A sum of squares for the XY model in a field on a triangle

Each site has a spin ½ with Pauli matrices X, Y, Z, and a string is a product of these. Enclose the lowest eigenvalue E₀ of
  (a) H = X₁X₂ + X₁X₃ + X₂X₃ + Y₁Y₂ + Y₁Y₃ + Y₂Y₃ − 2Z₁ − 2Z₂ − 2Z₃
  (b) H = 2X₁X₂ + 2X₁X₃ + 2X₂X₃ + Y₁Y₂ + Y₁Y₃ + Y₂Y₃ − Z₁ − Z₂ − Z₃

(a) Giving each term its own lowest eigenvalue, E₀ ≥ −12. The aim is to write the energy as a constant plus squares A†A, whose means cannot be negative. H is unchanged by the site permutations (1 2 3) and (1 2). Average the ground state over the group that these generate, and write ≃ between operators that then have equal means. Then H ≃ 3X₁X₂ + 3Y₁Y₂ − 6Z₁. In A†A, two strings with real coefficients leave a cross term only if they commute, and a relative factor i reverses that. Take
  A₁ = X₁ + X₂ + X₃ + iY₁ + iY₂ + iY₃
    A₁†A₁ = 6 + 2X₁X₂ + 2X₁X₃ − 2Z₁ + 2X₂X₃ − 2Z₂ − 2Z₃ + 2Y₁Y₂ + 2Y₁Y₃ + 2Y₂Y₃ ≃ 6 + 6X₁X₂ − 6Z₁ + 6Y₁Y₂
Let W = A₁†A₁, and compare it with the energy term by term:
operator | coefficient in W | in 2H
X₁X₂ | 6 | 6
Y₁Y₂ | 6 | 6
Z₁ | −6 | −12
1 | 6 | 0
So 2H ≃ W − 6 − 6Z₁. As ⟨W⟩ ≥ 0 and no string's mean exceeds 1 in size, E₀ ≥ (−6 − 6)/2 = −6.

For an upper bound, take the state with Z₁ = Z₂ = Z₃ = 1. Only products of the fixed strings have nonzero means, so ⟨X₁X₂⟩ = ⟨X₁X₃⟩ = ⟨X₂X₃⟩ = ⟨Y₁Y₂⟩ = ⟨Y₁Y₃⟩ = ⟨Y₂Y₃⟩ = 0. This gives ⟨H⟩ = −2 − 2 − 2 = −6. The bounds meet, so E₀ = −6.

(b) Term by term, E₀ ≥ −12. Average as before. Then H ≃ 6X₁X₂ + 3Y₁Y₂ − 3Z₁. Take
  A₁ = 3 + 3X₁X₂ + 3X₁X₃ + 3X₂X₃ + 2Y₁Y₂ + 2iY₁X₂Z₃ + 2iX₁Y₂Z₃ + iZ₁X₂Y₃ + iX₁Z₂Y₃ − Z₁Z₂
    A₁†A₁ = 51 + 40X₁X₂ + 40X₁X₃ + 40X₂X₃ + 20Y₁Y₂ − 10Z₁Z₂ − 10Z₁Z₃ − 10Z₂Z₃ + 20Y₁Y₃ + 20Y₂Y₃ ≃ 51 + 120X₁X₂ + 60Y₁Y₂ − 30Z₁Z₂
  A₂ = 1 − Z₁ − Z₂ + Z₁Z₂
    A₂² = 4 − 4Z₁ − 4Z₂ + 4Z₁Z₂ ≃ 4 − 8Z₁ + 4Z₁Z₂
Let W = 2A₁†A₁ + 15A₂²:
operator | in W | in 40H
X₁X₂ | 2·120 = 240 | 240
Y₁Y₂ | 2·60 = 120 | 120
Z₁ | 15·(−8) = −120 | −120
Z₁Z₂ | 2·(−30) + 15·4 = 0 | 0
1 | 2·51 + 15·4 = 162 | 0
So 40H ≃ W − 162. As ⟨W⟩ ≥ 0, E₀ ≥ −4.05.

For an upper bound, take the state (unnormalized, with Z = 1 on ↑):
  |↑↓↑⟩ − |↓↑↑⟩ on sites 1, 2 and 3, with ⟨Z₁⟩ = ⟨Z₂⟩ = ⟨X₁X₃⟩ = ⟨Y₁Y₃⟩ = ⟨X₂X₃⟩ = ⟨Y₂Y₃⟩ = 0, ⟨Z₃⟩ = 1, ⟨X₁X₂⟩ = ⟨Y₁Y₂⟩ = −1
This gives ⟨H⟩ = 2·(−1) − 1 − 1 = −4.

Hence −4.05 ≤ E₀ ≤ −4, a gap of 1.3% of the trial energy's depth below the spectrum's mean (at 0). Numerically (uncertified) E₀ ≈ −4.0000, so the lower bound has all of the slack. Of the unrounded lower bound's slack in the ground state, in shares rounded to add up, the squares in turn hold 100%, 0%.